A ring of 26 squares around 1/6 of a flux quantum

· A · · · · · ·
· B C D E F G ·
· H I J K L M ·
· N ○ ○ ○ ○ O P
Q R S T U V W ·
· · X Y Z · · ·

A flux f = 1/6 threads the hole ○, and the lettered unit squares are field-free, with Neumann walls. Bound the lowest eigenvalue λ₁ of the continuum magnetic Laplacian.

Bounds, including those on the difference between two levels, are rounded outwards (lower ones down, upper ones up). Gaps and that difference come from the printed bounds.

For an upper bound, let ψ have constant modulus, and let its phase change only across the strips from the hole to the outside: N and V of length 1; CI, DJ, EK, FL, OP, SX, TY and UZ of length 2. They add like resistors, to Σ1/length = 6, so λ₁ ≤ (π/3)²/(26×6) ≤ 0.00703.

From below, split ψ into its means on the squares and a remainder, which costs at least π². That gives 1/λ₁ ≤ 1/a + 1/π², where a is the lowest level of the squares' graph Laplacian, with the phase π/3 on RS. Less 0.00374, that matrix has these Gaussian pivots:

square | neighbours | diagonal | pivot
A | B | 0.99626 | 0.996
B | A C H | 2.99626 | 1.993
C | B D I | 2.99626 | 2.494
D | C E J | 2.99626 | 2.595
E | D F K | 2.99626 | 2.611
F | E G L | 2.99626 | 2.613
G | F M | 1.99626 | 1.614
H | B I N | 2.99626 | 2.375
I | C H J | 2.99626 | 1.878
J | D I K | 2.99626 | 1.736
K | E J L | 2.99626 | 1.663
L | F K M | 2.99626 | 1.578
M | G L O | 2.99626 | 1.238
N | H R | 1.99626 | 1.187
O | M P W | 2.99626 | 2.149
P | O | 0.99626 | 0.531
Q | R | 0.99626 | 0.996
R | N Q S | 2.99626 | 1.121
S | R T X | 2.99626 | 2.104
T | S U Y | 2.99626 | 2.521
U | T V Z | 2.99626 | 2.600
V | U W | 1.99626 | 1.612
W | O V | 1.99626 | 0.462
X | S Y | 1.99626 | 1.387
Y | T X Z | 2.99626 | 1.372
Z | U Y | 1.99626 | 0.00021

All 26 are positive, so a > 0.00374 and λ₁ ≥ 0.00373. On Crouzeix–Raviart triangles of diameter h:

h | edges | Liu's bound | linear Ritz | gap/Ritz | time
1 | 175 | 0.00408 | 0.00504 | 19% | 30 ms
1/2 | 662 | 0.00433 | 0.00472 | 8.3% | 60 ms
1/4 | 2572 | 0.00444 | 0.00460 | 3.5% | 0.1 s
1/8 | 10136 | 0.004487 | 0.004550 | 1.4% | 0.5 s

Given Liu's bound on a higher level, Lehmann–Goerisch with quartic elements encloses two.

f | graph bound | given | λ₁ | λ₂ | strips' bound
1/10 | 0.00134 | λ₃ ≥ 0.2 | 0.001630 to 0.001631 | 0.1217 to 0.1218 | π²/3900 ≤ 0.00254
1/6 | 0.00373 | λ₃ ≥ 0.216 | 0.004517 to 0.004519 | 0.1079 to 0.1080 | π²/1404 ≤ 0.00703
1/5 | 0.00537 | λ₃ ≥ 0.225 | 0.006493 to 0.006494 | 0.1006 to 0.1007 | π²/975 ≤ 0.0102
3/10 | 0.0118 | λ₃ ≥ 0.252 | 0.01447 to 0.01448 | 0.07922 to 0.07924 | 3π²/1300 ≤ 0.0228
2/5 | 0.0206 | λ₃ ≥ 0.275 | 0.02513 to 0.02514 | 0.06012 to 0.06013 | 4π²/975 ≤ 0.0405
9/20 | 0.0251 | λ₃ ≥ 0.282 | 0.03076 to 0.03077 | 0.05235 to 0.05236 | 27π²/5200 ≤ 0.0513
1/2 | 0.0275 | λ₃ ≥ 0.285 | 0.03392 to 0.03393 | 0.04847 to 0.04849 | π²/156 ≤ 0.0633

At f = 1/2 they avoid crossing by 0.0145 to 0.0146, and the lower quartic state has these probabilities, in percent and uncertified:

  · 7.3   ·   ·   ·   ·   ·   ·
  · 6.8 6.8 6.8 6.4 5.7 5.2   ·
  · 5.9 6.5 6.7 6.2 5.3 4.2   ·
  · 4.1   ○   ○   ○   ○ 2.4 2.6
3.1 2.7 1.4 0.6 0.1 0.2 1.1   ·
  ·   · 1.1 0.6 0.2   ·   ·   ·